Local energies for a lattice exciton on a triangle with a tail

The bonds ⟨ij⟩ are 1–2, 1–3, 2–3, 3–4. An electron hops with amplitude −t and a hole with −t′. They have energy U on the same site and V on bonded sites. Enclose the lowest eigenvalue E₀ for
  (a) t = 2; t′ = 4; U = −3; V = −1
  (b) t = 1; t′ = 1; U = −4; V = 0
  (c) t = 1 on 3–4 and 2 elsewhere; t′ = 1 on 1–2, 3 on 3–4 and 2 elsewhere; U = −8; V = 0

Bounds are rounded outwards (lower ones down, upper ones up). Percentages come from the rounded numbers as printed.

(a) Let ψ depend on the particles' sites, in the order named. No off-diagonal element is positive, so by Perron–Frobenius some ground state is nonnegative and has every symmetry. Up to the site permutation (1 2), the amplitudes (with their weights) are ψ₁ on [1,1] (2), ψ₂ on [1,2] (2), ψ₃ on [1,3] (2), ψ₄ on [1,4] (2), ψ₅ on [3,1] (2), ψ₆ on [3,3] (1), ψ₇ on [3,4] (1), ψ₈ on [4,1] (2), ψ₉ on [4,3] (1), ψ₁₀ on [4,4] (1). The weight w counts the configurations that share an amplitude. H is symmetric for the squared norm Σ wψ², and ⟨H⟩ = Σ wψ(Hψ)/Σ wψ². On the amplitudes, H acts as
  (Hψ)₁ = −3ψ₁ − 6ψ₂ − 4ψ₃ − 2ψ₅
  (Hψ)₂ = −6ψ₁ − ψ₂ − 4ψ₃ − 2ψ₅
  (Hψ)₃ = −4ψ₁ − 4ψ₂ − 3ψ₃ − 4ψ₄ − 2ψ₆
  (Hψ)₄ = −4ψ₃ − 2ψ₄ − 2ψ₇
  (Hψ)₅ = −2ψ₁ − 2ψ₂ − 5ψ₅ − 4ψ₆ − 2ψ₈
  (Hψ)₆ = −4ψ₃ − 8ψ₅ − 3ψ₆ − 4ψ₇ − 2ψ₉
  (Hψ)₇ = −4ψ₄ − 4ψ₆ − ψ₇ − 2ψ₁₀
  (Hψ)₈ = −2ψ₅ − 4ψ₈ − 4ψ₉
  (Hψ)₉ = −2ψ₆ − 8ψ₈ − ψ₉ − 4ψ₁₀
  (Hψ)₁₀ = −2ψ₇ − 4ψ₉ − 3ψ₁₀
The row sums are −15, −13, −17, −8, −15, −21, −11, −10, −15, −9, so E₀ ≥ −21 (Gershgorin).

For any positive ψ, the lowest level is a weighted average of the entry-by-entry ratios Hψ/ψ, as the overlap of ψ with that nonnegative ground state shows. So the least ratio is a lower bound (Barta), while ⟨H⟩ is an upper bound. ψ = (2, 2, 2, 1, 2, 3, 2, 1, 2, 1) gives Hψ = (−30, −26, −32, −14, −32, −45, −20, −16, −20, −15), with ratios −15, −13, −16, −14, −16, −15, −10, −16, −10, −15. The least gives E₀ ≥ −16, and ⟨H⟩ = (−120 − 104 − 128 − 28 − 128 − 135 − 40 − 32 − 40 − 15)/(8 + 8 + 8 + 2 + 8 + 9 + 4 + 2 + 4 + 1) = −385/27 ≤ −14.2592.

ψ = (7, 6, 7, 3, 7, 9, 4, 3, 4, 2) gives Hψ = (−99, −90, −103, −42, −103, −135, −56, −42, −54, −30), with ratios of about −14.14, −15, −14.71, −14, −14.71, −15, −14, −14, −13.5, −15. The least gives E₀ ≥ −15, and ⟨H⟩ = (−1386 − 1080 − 1442 − 252 − 1442 − 1215 − 224 − 252 − 216 − 60)/(98 + 72 + 98 + 18 + 98 + 81 + 16 + 18 + 16 + 4) = −2523/173 ≤ −14.5838.

Hence −15 ≤ E₀ ≤ −14.5838, a gap of 3.6% of the trial energy's depth below the best unsymmetrized configuration (at −3). Numerically (uncertified) E₀ ≈ −14.5980, so the lower bound has 97% of the slack.

(b) Now
  (Hψ)₁ = −4ψ₁ − 2ψ₂ − ψ₃ − ψ₅
  (Hψ)₂ = −2ψ₁ − ψ₃ − ψ₅
  (Hψ)₃ = −ψ₁ − ψ₂ − ψ₃ − ψ₄ − ψ₆
  (Hψ)₄ = −ψ₃ − ψ₄ − ψ₇
  (Hψ)₅ = −ψ₁ − ψ₂ − ψ₅ − ψ₆ − ψ₈
  (Hψ)₆ = −2ψ₃ − 2ψ₅ − 4ψ₆ − ψ₇ − ψ₉
  (Hψ)₇ = −2ψ₄ − ψ₆ − ψ₁₀
  (Hψ)₈ = −ψ₅ − ψ₈ − ψ₉
  (Hψ)₉ = −ψ₆ − 2ψ₈ − ψ₁₀
  (Hψ)₁₀ = −ψ₇ − ψ₉ − 4ψ₁₀
The row sums are −8, −4, −5, −3, −5, −10, −4, −3, −4, −6, so E₀ ≥ −10.

ψ = (3, 2, 2, 1, 2, 5, 2, 1, 2, 2) gives Hψ = (−20, −10, −13, −5, −13, −32, −9, −5, −9, −12), with ratios of about −6.67, −5, −6.5, −5, −6.5, −6.4, −4.5, −5, −4.5, −6. The least gives E₀ ≥ −20/3 ≥ −6.6667, and ⟨H⟩ = (−120 − 40 − 52 − 10 − 52 − 160 − 18 − 10 − 18 − 24)/(18 + 8 + 8 + 2 + 8 + 25 + 4 + 2 + 4 + 4) = −504/83 ≤ −6.0722.

ψ = (15, 8, 9, 3, 9, 20, 5, 3, 5, 5) gives Hψ = (−94, −48, −55, −17, −55, −126, −31, −17, −31, −30), with ratios of about −6.27, −6, −6.11, −5.67, −6.11, −6.3, −6.2, −5.67, −6.2, −6. The least gives E₀ ≥ −63/10 = −6.3, and ⟨H⟩ = (−2820 − 768 − 990 − 102 − 990 − 2520 − 155 − 102 − 155 − 150)/(450 + 128 + 162 + 18 + 162 + 400 + 25 + 18 + 25 + 25) = −8752/1413 ≤ −6.1939.

Hence −6.3 ≤ E₀ ≤ −6.1939, a gap of 4.8% of the trial energy's depth below the best unsymmetrized configuration (at −4). Numerically E₀ ≈ −6.1978, so the lower bound has 96% of the slack.

(c) Now
  (Hψ)₁ = −8ψ₁ − 3ψ₂ − 2ψ₃ − 2ψ₅
  (Hψ)₂ = −3ψ₁ − 2ψ₃ − 2ψ₅
  (Hψ)₃ = −2ψ₁ − 2ψ₂ − 2ψ₃ − 3ψ₄ − 2ψ₆
  (Hψ)₄ = −3ψ₃ − 2ψ₄ − 2ψ₇
  (Hψ)₅ = −2ψ₁ − 2ψ₂ − ψ₅ − 2ψ₆ − ψ₈
  (Hψ)₆ = −4ψ₃ − 4ψ₅ − 8ψ₆ − 3ψ₇ − ψ₉
  (Hψ)₇ = −4ψ₄ − 3ψ₆ − ψ₁₀
  (Hψ)₈ = −ψ₅ − ψ₈ − 2ψ₉
  (Hψ)₉ = −ψ₆ − 4ψ₈ − 3ψ₁₀
  (Hψ)₁₀ = −ψ₇ − 3ψ₉ − 8ψ₁₀
The row sums are −15, −7, −11, −7, −8, −20, −8, −4, −8, −12, so E₀ ≥ −20.

ψ = (3, 2, 3, 2, 2, 6, 3, 1, 2, 2) gives Hψ = (−40, −19, −34, −19, −25, −79, −28, −7, −16, −25), with ratios of about −13.33, −9.5, −11.33, −9.5, −12.5, −13.17, −9.33, −7, −8, −12.5. The least gives E₀ ≥ −40/3 ≥ −13.3334, and ⟨H⟩ = (−240 − 76 − 204 − 76 − 100 − 474 − 84 − 14 − 32 − 50)/(18 + 8 + 18 + 8 + 8 + 36 + 9 + 2 + 4 + 4) = −270/23 ≤ −11.7391.

ψ = (8, 4, 6, 3, 5, 14, 5, 1, 3, 4) gives Hψ = (−98, −46, −73, −34, −58, −174, −58, −12, −30, −46), with ratios of about −12.25, −11.5, −12.17, −11.33, −11.6, −12.43, −11.6, −12, −10, −11.5. The least gives E₀ ≥ −87/7 ≥ −12.4286, and ⟨H⟩ = (−1568 − 368 − 876 − 204 − 580 − 2436 − 290 − 24 − 90 − 184)/(128 + 32 + 72 + 18 + 50 + 196 + 25 + 2 + 9 + 16) = −1655/137 ≤ −12.0802.

Hence −12.4286 ≤ E₀ ≤ −12.0802, a gap of 8.5% of the trial energy's depth below the best unsymmetrized configuration (at −8). Numerically E₀ ≈ −12.1077, so the lower bound has 92% of the slack.